Partition function of an Ising antiferromagnet on four fused hexagons

Spins σ = ±1 on sites a to p have H = −ΣJσσ′ over 19 bonds.
J = −1: ab, af, cd, ch, de, ej, fg, gh, ij, jk, kp, lm, no, op
J = −2: bc, gl, hi, in, mn
Bound ln Z at kT = 2.

Bounds are rounded outwards (lower ones down, upper ones up), and the gaps between them come from the printed numbers.

As a trial state, keep only the tree ab, bc, cd, ch, ej, fg, gh, gl, hi, ij, in, jk, kp, mn, op. Correlations multiply along it, with t₁ = tanh(1/2) = 0.4621 and t₂ = tanh(1) = 0.7616, so the other bonds' J⟨σσ⟩ are: af via bchg, t₁⁴t₂; de via chij, t₁⁴t₂; lm via ghin, t₁t₂⁴; no via ijkp, t₁⁴t₂. Gibbs–Bogoliubov adds (3t₁⁴t₂ + t₁t₂⁴)/T to 16 ln 2 + 10 ln cosh(1/2) + 5 ln cosh(1), so ln Z ≥ 14.590. Retuning the tree's correlations gives 14.644, with gh moving most, to −0.67.

If a random tree contains each bond with probability ρ, then H is the mean of tree models with couplings J/ρ, and convexity bounds ln Z from above. With the two trees
ab, af, bc, cd, de, ej, fg, gh, gl, hi, in, jk, kp, mn, no
ab, bc, ch, de, ej, fg, gl, hi, ij, in, kp, lm, mn, no, op
equally likely, ln Z ≤ 16 ln 2 + 6 ln cosh(1/2) + 9 ln cosh(1) ≤ 15.716. Weighting all spanning trees by Π|J| makes ρ = |J| times the effective resistance: it runs from about 0.64 on gh to 818/909 on bc. The unrounded values give 15.680.

Any n sites can hold Σρ ≤ n − 1, and within that limit the best ρ evens out |J|/ρ. Taking the densest part each time, and then contracting it, gives the bonds among g, h, i, l, m, n, with Σ|J| = 10 for five tree bonds; then bc, with Σ|J| = 2 for one tree bond; then the rest, with Σ|J| = 12 for nine tree bonds. So ln Z ≤ 16 ln 2 + 6 ln cosh(1) + 9 ln cosh(2/3) ≤ 15.561, whatever the signs.

Splitting Z by the relative signs of some spins merges them into one, which feels the sum of their fields. Each line bounds one branch's ln Z with its own best ρ, after any constant ΣJσσ′/T among the merged spins.
e = k: field −d − 2j − p; 15 ln 2 + 7 ln cosh(1) + 7 ln cosh(5/7) ≤ 15.086
e = −k: field −d + p; 15 ln 2 + 6 ln cosh(1) + 3 ln cosh(2/3) + 4 ln cosh(5/8) + ln cosh(1/2) ≤ 14.478
e = k = d: field −c − 2j − p; −1/2 + 14 ln 2 + 7 ln cosh(1) + 6 ln cosh(3/4) ≤ 13.7902
e = k = −d: field c − 2j − p; 1/2 + 14 ln 2 + 7 ln cosh(1) + 6 ln cosh(3/4) ≤ 14.7902
e = −k = d: field −c + p; −1/2 + 14 ln 2 + 6 ln cosh(1) + 6 ln cosh(2/3) + ln cosh(1/2) ≤ 13.1718
e = −k = −d: field c + p; 1/2 + 14 ln 2 + 6 ln cosh(1) + 6 ln cosh(2/3) + ln cosh(1/2) ≤ 14.1718
e = k = d = b: field −a − 3c − 2j − p; −1/2 + 13 ln 2 + ln cosh(3/2) + 7 ln cosh(1) + 4 ln cosh(3/4) ≤ 13.436
e = k = d = −b: field a + c − 2j − p; −1/2 + 13 ln 2 + 6 ln cosh(1) + 6 ln cosh(3/4) ≤ 12.664
e = k = −d = b: field −a − c − 2j − p; 1/2 + 13 ln 2 + 6 ln cosh(1) + 6 ln cosh(3/4) ≤ 13.664
e = k = −d = −b: field a + 3c − 2j − p; 1/2 + 13 ln 2 + ln cosh(3/2) + 7 ln cosh(1) + 4 ln cosh(3/4) ≤ 14.436
e = −k = d = b: field −a − 3c + p; −1/2 + 13 ln 2 + ln cosh(3/2) + 5 ln cosh(1) + 5 ln cosh(7/10) + ln cosh(1/2) ≤ 12.792
e = −k = d = −b: field a + c + p; −1/2 + 13 ln 2 + 5 ln cosh(1) + 6 ln cosh(2/3) + ln cosh(1/2) ≤ 12.045
e = −k = −d = b: field −a − c + p; 1/2 + 13 ln 2 + 5 ln cosh(1) + 6 ln cosh(2/3) + ln cosh(1/2) ≤ 13.045
e = −k = −d = −b: field a + 3c + p; 1/2 + 13 ln 2 + ln cosh(3/2) + 5 ln cosh(1) + 5 ln cosh(7/10) + ln cosh(1/2) ≤ 13.792
The table sums Z over these branches and those of further splits, giving each its own retuned tree for the lower bound. The spins are picked greedily for the upper bound, in an untimed search. Gaps are relative to ln Z − 16 ln 2, which by enumeration is 3.976.
spins merged | ln Z ≥ | ln Z ≤ | gap | time
ek | 14.687 | 15.521 | 21% | 0.1 s
ekd | 14.721 | 15.535 | 20% | 0.2 s
ekdb | 14.740 | 15.554 | 20% | 0.4 s
ekdbc | 14.772 | 15.563 | 20% | 0.8 s
ekdbci | 14.818 | 15.452 | 16% | 1 s
ekdbcio | 14.897 | 15.303 | 10% | 2 s
ekdbcioj | 14.897 | 15.303 | 10% | 4 s

Of four rings of 6 bonds, none is frustrated. Enumeration gives the levels −24 (×2), −20 (×24), −18 (×58), −16 (×160), … and ln Z = 15.066. Bethe's choice ρ = 1 gives 14.941. At other temperatures, without branching, ln Z is bounded as follows.
T | tree ≥ | exact | reweighted ≤
8 | 11.32 | 11.35 | 11.41
4 | 12.00 | 12.13 | 12.31
1 | 24.84 | 24.98 | 25.41
1/2 | 48.69 | 48.70 | 48.74